Be₂⁷⁺ at a bond length of 1, lowest δu state: bounding the mean inverse distance from a nucleus from both sides by a moment bootstrap

An electron moves around two fixed nuclei on the z axis: A, of charge 4, at z = −0.5, and B, of charge 4, at z = 0.5. Its distances are a from A and b from B. E is the lowest level with angular momentum 2 about the z axis that is odd in z. In atomic units, without the constant Coulomb energy between A and B,
  H = −∇²/2 + V, with V = −4/a − 4/b.
Take it as known from a trial state that E ≤ −1.99209. The trial state's other means are not bounds, however. The task is to bound the mean inverse distance from a nucleus in the exact state, without a basis set.

The configurations are |a − b| ≤ 1 ≤ a + b. Let c = (a² + b² − 1)/(2ab), the cosine of the angle between the directions to A and B. Also z = (a² − b²)/2. The lowest state is unique and has no nodes beyond those that its symmetry forces, so it is χ times a function of a and b that is symmetric in a and b, where χ = (x + iy)²z. As ∇²χ = 0, ∇²(χf) = χΔf, where Δf = ∇²f + 2∇χ·∇f/χ. Then
  |∇a|² = 1, |∇b|² = 1, ∇a·∇b = c, Δa = 1/(az) + 8/a, Δb = 8/b − 1/(bz).
The quantity to bound is the mean of O = 1/(2a) + 1/(2b). In the trial state, which comes from a large variational calculation, this mean is about 0.495 (computed).

Let ψ be the lowest state, ⟨X⟩ the mean of X with weight |ψ|², and g = ∇ ln(ψ/χ). For any function f, ⟨f(H − E)⟩ = 0, which after integrating by parts reads
  ⟨f|g|²/2 + f(V − E) − Δf/4⟩ = 0.
For any vector field Y, integrating by parts gives
  ⟨Y·g + div Y/2⟩ = 0,
where div includes the weight |χ|², so that div(h∇v) = ∇h·∇v + hΔv. Here Y and ∇f must stay bounded near the charges, have no jumps, and grow at most like a power, so that no boundary term is left. The bootstrap keeps a few of these identities, forgets that they come from a wave function, and allows any probability distribution of the configuration and of g that satisfies them. The bound is the most extreme mean of any allowed distribution. An identity that this distribution already satisfies can't improve it alone. One that it violates may not either, if other distributions tie with it. To prove a bound, add the identities with multipliers, so that f and Y become sums. Completing the square in g gives
  ⟨f(V − E) − Δf/4 + div Y/2 − |Y|²/(2f)⟩ ≤ 0, provided that f ≥ 0.
As f ≥ 0, this stays true with E raised to −1.99209. Call the function in these brackets U. Then if O + U ≥ C everywhere, ⟨O⟩ ≥ C, and if O − U ≤ C everywhere, ⟨O⟩ ≤ C. “Proved” means that this was verified rigorously for all configurations by Bernstein subdivision. Proved bounds are rounded outwards. Limits are for ε → 0⁺, and a vanishing probability can still add to a mean that is large there. The distributions are rounded, so they meet even the kept identities only to within about 3% of their terms.

Each round scans a list of 16 simple identities for single additions, taking each f with its matching Y. It also looks for groups, by adding all the identities up to some degree and, if they gain, dropping the least useful in turn. It sets aside additions that gain too little, are numerically doubtful, or would bring more than 6 new identities or 14 in all. Of the rest it keeps the one with the largest estimate of ln(old gap/new gap)/(n + 1), even if another has a better bound. Here n is the number of identities added, and the gap is to the trial state's mean of O. Any other additions shown are picked afterwards, and only if their bounds are worse and don't nearly tie. The tests on the distributions also come afterwards, and play no part in the choice.

First the lower bound. Start with (1) and (2):
  (1) f = 1: ⟨|g|²⟩/2 − 4⟨1/a⟩ − 4⟨1/b⟩ − E = 0.
  (2) Y = ∇a + ∇b: ⟨∇a·g⟩ + ⟨∇b·g⟩ + ⟨1/(az)⟩/2 − ⟨1/(bz)⟩/2 + 4⟨1/a⟩ + 4⟨1/b⟩ = 0.
With f = 0.185 and Y = 0.08∇a + 0.08∇b, ⟨O⟩ ≥ 0.299 is proved.
The allowed distribution with the smallest ⟨O⟩ is about this one (computed), which no wave function has:
  probability 1 at a = 1/ε + 1, b = 1/ε (far away, on the axis, on the side of B), with g = −0.432∇a − 0.432∇b
  probability 0.6ε at a = 1 + ε, b = ε (at B), with g = −0.432∇a − 0.432∇b

Round 1. Some of the candidate identities, tested on this distribution with E = −1.99209:
  (3) f = a² + b²: ⟨(a² + b²)|g|²⟩/2 − 9 − 4⟨a²/b⟩ − 4⟨a⟩ − 4⟨b²/a⟩ − 4⟨b⟩ − E⟨a² + b²⟩ = 0.
    Here the left side tends to +∞.
  (4) Y = a²∇b + b²∇a: ⟨b²∇a·g⟩ + ⟨a²∇b·g⟩ − ⟨a²/(bz)⟩/2 + ⟨b²/(az)⟩/2 + 4⟨a²/b⟩ + 4⟨b²/a⟩ + ⟨ac⟩ + ⟨bc⟩ = 0.
    Here the left side tends to −∞.
  (5) Y = a²∇a + b²∇b: ⟨a²∇a·g⟩ + ⟨b²∇b·g⟩ + ⟨a/z⟩/2 − ⟨b/z⟩/2 + 5⟨a⟩ + 5⟨b⟩ = 0.
    Here the left side tends to −∞.
  (6) f = a + b: ⟨(a + b)|g|²⟩/2 − ⟨1/(az)⟩/4 + ⟨1/(bz)⟩/4 − 2⟨1/a⟩ − 2⟨1/b⟩ − 8 − 4⟨a/b⟩ − 4⟨b/a⟩ − E⟨a + b⟩ = 0.
    Here the left side tends to +∞.
  (7) Y = a∇a + b∇b: ⟨a∇a·g⟩ + ⟨b∇b·g⟩ + 9 = 0.
    Here the left side tends to −∞.
  (8) f = a³ + b³: ⟨(a³ + b³)|g|²⟩/2 − 3⟨a/z⟩/4 + 3⟨b/z⟩/4 − 15⟨a⟩/2 − 15⟨b⟩/2 − 4⟨a³/b⟩ − 4⟨a²⟩ − 4⟨b³/a⟩ − 4⟨b²⟩ − E⟨a³ + b³⟩ = 0.
    Here the left side tends to +∞.
  (9) Y = a³∇b + b³∇a: ⟨b³∇a·g⟩ + ⟨a³∇b·g⟩ − ⟨a³/(bz)⟩/2 + ⟨b³/(az)⟩/2 + 4⟨a³/b⟩ + 4⟨b³/a⟩ + 3⟨a²c⟩/2 + 3⟨b²c⟩/2 = 0.
    Here the left side tends to −∞.
  (10) Y = a³∇a + b³∇b: ⟨a³∇a·g⟩ + ⟨b³∇b·g⟩ + ⟨a²/z⟩/2 − ⟨b²/z⟩/2 + 11⟨a²⟩/2 + 11⟨b²⟩/2 = 0.
    Here the left side tends to −∞.
  (11) Y = a∇b + b∇a: ⟨b∇a·g⟩ + ⟨a∇b·g⟩ − ⟨a/(bz)⟩/2 + ⟨b/(az)⟩/2 + 4⟨a/b⟩ + 4⟨b/a⟩ + ⟨c⟩ = 0.
    Here the left side tends to −∞.
  (12) f = ab: ⟨ab|g|²⟩/2 + ⟨a/(bz)⟩/4 − ⟨b/(az)⟩/4 − 2⟨a/b⟩ − 2⟨b/a⟩ − 4⟨a⟩ − 4⟨b⟩ − ⟨c⟩/2 − E⟨ab⟩ = 0.
    Here the left side tends to +∞.
  (13) Y = ab∇a + ab∇b: ⟨ab∇a·g⟩ + ⟨ab∇b·g⟩ − ⟨a/z⟩/2 + ⟨b/z⟩/2 + ⟨a(9 + c)⟩/2 + ⟨b(9 + c)⟩/2 = 0.
    Here the left side tends to −∞.
Adding identities to those kept so far would give (computed):
  (3), (4) and (5): ⟨O⟩ ≥ 0.458
  (8), (9) and (10): ⟨O⟩ ≥ 0.434
  (12) and (13): ⟨O⟩ ≥ 0.434
  (6), (7) and (11): ⟨O⟩ ≥ 0.477
Keep (6), (7) and (11). Leaving one of them out would give, for example (computed):
  (6) and (7) alone: ⟨O⟩ ≥ 0.409
  (6) and (11) alone: ⟨O⟩ ≥ 0.440
With f = −0.185 + 0.192a + 0.192b and Y = (−0.17 + 0.13a + 0.24b)∇a + (−0.17 + 0.24a + 0.13b)∇b, ⟨O⟩ ≥ 0.4762 is proved.

Round 2. Some of the candidate identities:
  (14) f = a²b + ab²: ⟨(a²b + ab²)|g|²⟩/2 + ⟨a²/(bz)⟩/4 + ⟨a/z⟩/2 − ⟨b²/(az)⟩/4 − ⟨b/z⟩/2 − 2⟨a²/b⟩ − 9⟨a⟩/2 − 2⟨b²/a⟩ − 9⟨b⟩/2 − 4⟨a²⟩ − 8⟨ab⟩ − ⟨ac⟩ − 4⟨b²⟩ − ⟨bc⟩ − E⟨a²b + ab²⟩ = 0.
  (15) Y = a²b∇b + ab²∇a: ⟨ab²∇a·g⟩ + ⟨a²b∇b·g⟩ − ⟨a²/z⟩/2 + ⟨b²/z⟩/2 + 9⟨a²⟩/2 + 9⟨b²⟩/2 + 2⟨abc⟩ = 0.
  (16) Y = a²b∇a + ab²∇b: ⟨a²b∇a·g⟩ + ⟨ab²∇b·g⟩ + 10⟨ab⟩ + ⟨a²c⟩/2 + ⟨b²c⟩/2 = 0.
Adding identities to those kept so far would give (computed):
  (3), (4) and (5): ⟨O⟩ ≥ 0.4939
  (14), (15) and (16): ⟨O⟩ ≥ 0.4906
  (12) and (13): ⟨O⟩ ≥ 0.4767
  (8), (9) and (10): ⟨O⟩ ≥ 0.4918
Keep (3), (4) and (5). Leaving one of them out would give, for example (computed):
  (3) and (5) alone: no gain (meaning under about 1% of what is left to gain)
  (3) and (4) alone: ⟨O⟩ ≥ 0.4915
With f = −0.2411 + 0.2423a + 0.2423b + 0.00151a² + 0.00151b² and Y = (−0.226 + 0.297a + 0.185b − 0.026a² + 0.029b²)∇a + (−0.226 + 0.185a + 0.297b + 0.029a² − 0.026b²)∇b, ⟨O⟩ ≥ 0.49385 is proved.
The allowed distribution with the smallest ⟨O⟩ is left out, because once rounded it would make an addition that gains look useless.

Round 3. Adding identities to those kept so far would give (computed):
  (14), (15) and (16): ⟨O⟩ ≥ 0.49441
  (13): no gain
  (12) and (13): ⟨O⟩ ≥ 0.49388
Keep (14), (15) and (16). Leaving one of them out would give, for example (computed):
  (14) and (16) alone: ⟨O⟩ ≥ 0.49438
  (14) and (15) alone: ⟨O⟩ ≥ 0.49438
With f = −0.123125 + 0.255717a + 0.255717b − 0.0018a² − 0.0018b² + 0.00015a²b + 0.00015ab² and Y = (−0.0868 + 0.2864a + 0.207b − 0.027a² + 0.027b² − 0.0009a²b + 0.0009ab²)∇a + (−0.0868 + 0.207a + 0.2864b + 0.027a² − 0.027b² + 0.0009a²b − 0.0009ab²)∇b, ⟨O⟩ ≥ 0.494406 is proved.
One more round was tried, but did not end in a better proved bound.

Now the upper bound. Start with (1) and (2).
With f = 0.175 and Y = 0.4∇a + 0.4∇b, ⟨O⟩ ≤ 1.48 is proved.
The allowed distribution with the largest ⟨O⟩ is about this one (computed), which no wave function has:
  probability 1 at a = 1/ε + 1, b = 1/ε (far away, on the axis, on the side of B), with g = −2.29∇a − 2.29∇b
  probability 3ε at a = 1 + ε, b = ε (at B), with g = −2.29∇a − 2.29∇b

Round 1. Some of the candidate identities, tested on this distribution with E = −1.99209:
  (8) as above.
    Here the left side tends to +∞.
  (9) as above.
    Here the left side tends to −∞.
  (10) as above.
    Here the left side tends to −∞.
  (12) as above.
    Here the left side tends to +∞.
  (13) as above.
    Here the left side tends to −∞.
  (6) as above.
    Here the left side tends to +∞.
Adding identities to those kept so far would give (computed):
  (8), (9) and (10): ⟨O⟩ ≤ 0.79
  (12) and (13): ⟨O⟩ ≤ 0.83
  (6): ⟨O⟩ ≤ 0.77
Keep (6). With f = 0.34 + 0.04a + 0.04b and Y = 0.7∇a + 0.7∇b, ⟨O⟩ ≤ 0.79 is proved.
The allowed distribution with the largest ⟨O⟩ is about this one (computed), which no wave function has:
  probability 1 at a = 2.24, b = 1.24 (on the axis, on the side of B), with g = −1.46∇a − 1.46∇b
  probability 0.29ε at a = 1 + ε, b = ε (at B), with g = −1.84∇a − 1.84∇b

Round 2. Some of the candidate identities, tested on this distribution with E = −1.99209:
  (11) as above.
    Here the left side is −3.62 − 6.54 − 0.81 + 0.16 + 8.39 + 2.21 + 1.00 ≈ 0.79.
  (7) as above.
    Here the left side is −6.54 − 3.62 + 9.00 ≈ −1.16.
  (3) as above.
    Here the left side is 27.9 − 9.0 − 17.3 − 9.0 − 2.7 − 5.0 + 13.1 ≈ −2.0.
  (4) as above.
    Here the left side is −4.5 − 14.7 − 1.5 + 0.2 + 17.3 + 2.7 + 2.2 + 1.2 ≈ 2.9.
  (5) as above.
    Here the left side is −14.7 − 4.5 + 0.6 − 0.4 + 11.2 + 6.2 ≈ −1.6.
Adding identities to those kept so far would give (computed):
  (11): ⟨O⟩ ≤ 0.647
  (7): ⟨O⟩ ≤ 0.730
  (3), (4) and (5): ⟨O⟩ ≤ 0.662
Keep (11). With f = 0.2 + 0.12a + 0.12b and Y = (0.5 + 0.2b)∇a + (0.5 + 0.2a)∇b, ⟨O⟩ ≤ 0.655 is proved.

Round 3. Adding identities to those kept so far would give (computed):
  (7): ⟨O⟩ ≤ 0.622
  (8), (9) and (10): ⟨O⟩ ≤ 0.628
  (12), (13), (14) and (16): ⟨O⟩ ≤ 0.524
  (12) and (13): no gain
  (3), (4) and (5): ⟨O⟩ ≤ 0.627
Keep (12), (13), (14) and (16). Leaving one of them out would give, for example (computed):
  (12), (14) and (16) alone: ⟨O⟩ ≤ 0.572
  (12), (13) and (14) alone: ⟨O⟩ ≤ 0.556
With f = 0.505 + 0.463a + 0.463b − 0.549ab + 0.036a²b + 0.036ab² and Y = (1.296 + 0.21b − 0.33ab + 0.05a²b)∇a + (1.296 + 0.21a − 0.33ab + 0.05ab²)∇b, ⟨O⟩ ≤ 0.526 is proved.

Round 4. Adding identities to those kept so far would give (computed):
  (7): no gain
  (5): no gain
  (8), (9) and (10): ⟨O⟩ ≤ 0.5183
  (3), (5) and (7): ⟨O⟩ ≤ 0.5124
Keep (3), (5) and (7). Leaving one of them out would give, for example (computed):
  (5) and (7) alone: ⟨O⟩ ≤ 0.5226
  (3) and (7) alone: ⟨O⟩ ≤ 0.5222
With f = −0.2614 + 1.2335a + 1.2335b − 0.094a² − 0.954ab − 0.094b² + 0.071a²b + 0.071ab² and Y = (0.8 + 0.9a + 0.713b − 0.2a² − 0.74ab + 0.13a²b)∇a + (0.8 + 0.713a + 0.9b − 0.74ab − 0.2b² + 0.13ab²)∇b, ⟨O⟩ ≤ 0.5129 is proved.

Together, 0.494406 ≤ ⟨O⟩ ≤ 0.5129.